Delsarte–Yudin and Cohn–Woo three-point bounds for 59 axes on ℝP⁸ with the Riesz repulsion 1/r⁸

N = 59 undirected axes in ℝ⁹ act as classical particles. Two at an angle θ have the distance r = sin θ. The energy E sums 1/r⁸ over all 1711 pairs, and E₀ is its minimum.

Bounds are rounded outwards (lower ones down, upper ones up). The percentages that pairs and triples leave or close come from the printed bounds.

With t = cos²θ, a pair has f(t) = 1/(1 − t)⁴. The zonal polynomials of ℝP⁸ are P₁ = (9t − 1)/8, P₂ = (143t² − 66t + 3)/80, P₃ = (221t³ − 195t² + 39t − 1)/64, P₄ = (969t⁴ − 1292t³ + 510t² − 60t + 1)/128, … By the addition theorem, each structure factor S_k = 1 + (2/59) Σ_pairs P_k(t) is a sum of squares. For h = Σ c_k P_k,
E = 1740.5 c₀ − 29.5 h(1) + Σ_pairs (f − h) + 29.5 Σ_(k≥1) c_k S_k,
so E₀ ≥ 1740.5 c₀ − 29.5 h(1) if h ≤ f and c₁, c₂, … ≥ 0.

Where should h touch f? The uniform moments are ⟨t^j⟩ = 1/9, 1/33, 5/429, … If S₁ to S_m vanished, a particle's 58 partners would have Σ t^j = 59⟨t^j⟩ − 1 = 50/9, 26/33, −134/429, … up to j = m. Rule m, the Gauss or Radau quadrature for these sums, puts w partners at each root t of a polynomial. As f's derivatives are nonnegative, its Hermite interpolant there is an h ≤ f. Each has c_k ≥ 0, and proves E₀ ≥ 29.5 Σ w f. The last column is the rule's own 1 + Σ w P_(m+1)(t), which no real configuration can make negative. All entries are calculated from the unrounded t and w.
m | polynomial | t (w) | f(t) | lower bound | S_(m+1)
1 | 261t − 25 | 0.096 (58) | 1.496 | 2559 | −0.46
2 | t(275t − 39) | 0 (18.83), 0.142 (39.17) | 1.000, 1.844 | 2685.9 | 1.5
At m = 3, 1001t² + 1518t − 159 has a root outside (0, 1). Rule 2 has S₄ = 0.98, S₅ = 0.84, S₆ = 1.2, S₇ = 0.88, S₈ = 1.0, and nothing negative up to k = 14, so by duality those degrees add nothing.

For an explicit h of degree 2, round the nodes to 0, 0.15, 0.15 (doubled where h is tangent). Calculated unrounded and shown to 4 decimals, f's divided differences are
order 0: 1, 1.9157, 1.9157
order 1: 6.1046, 9.015
order 2: 19.4028
h = 1 + 6.1046t + 19.4028t(t − 0.15)
= 1 + 3.1942t + 19.4028t²
= 1.9429 + 10.7994 P₁ + 10.8547 P₂.
Here f − h = t(t − 0.15)² f⁽³⁾(ξ)/6 ≥ 0, h(1) = 23.597 and E₀ ≥ 2685.

Could real particles follow rule 2? Call its shells A, B. The polynomials ℓ_a = Σ ℓ_ak P_k that are 1 on shell a and 0 on the others are 0.2165 − 6.2678 P₁, 0.7835 + 6.2678 P₁. Sums of their products would be uniform averages, so a pair in shell c, at t, would carry 59 Σ ℓ_ak ℓ_bk P_k(t)/n_k − ℓ_a(1)δ_bc − ℓ_b(1)δ_ac triangles with the other sides a and b, where n_k = 1, 44 counts harmonics. The table uses the unrounded t and ℓ.
ab on c | Gram determinant (best signs) | count
AA on A | 1 | 8.284
AB on A | 0.858 | 9.542
BB on A | 0.716 | 29.631
AA on B | 0.858 | 4.586
AB on B | 0.716 | 14.24
BB on B | 0.681 | 23.933
The counts aren't all integers.

For three distinct particles x, y, z let u = x·y, v = x·z, p = y·z − uv and q = (1 − u²)(1 − v²). The zonal polynomials of the azimuths about x become Q₀ = 1, Q₁ = p, Q₂ = (8p² − q)/7, Q₃ = (10p³ − 3pq)/7, Q₄ = (40p⁴ − 20p²q + q²)/21, Q₅ = (56p⁵ − 40p³q + 5pq²)/21, … Averaged over triples, for i, j of the parity of k, M_k[i, j] = 57⟨u^i v^j Q_k⟩ + ⟨u^(i+j) (1 − u²)^k⟩ is positive semidefinite, by the same addition theorem, and the Gram determinant requires q ≥ p². A semidefinite program adds this up to total degree D, and interval arithmetic verifies its bound (D = 20 lost precision and is left out).
D | moments | nearest shells t (w) with w > 0.06, uncertified | lower bound | seconds
8 | 14 | 0 (18.8), 0.14 (39.2) | no gain | 0.3
12 | 33 | 0 (18.8), 0.14 (39.2) | no gain | 0.3
16 | 63 | 0 (18.8), 0.14 (39.2) | no gain | 0.8

The best of 1000 numerical descents has, numerically, 59 inequivalent sites, with t from 0 to 0.231. Its verified energy gives 2685.9 ≤ E₀ ≤ 2703.9. Pairs alone leave 0.67% of the upper bound. Triples close 0% of that at D = 8, 0% at D = 12 and 0% at D = 16, leaving 0.67%.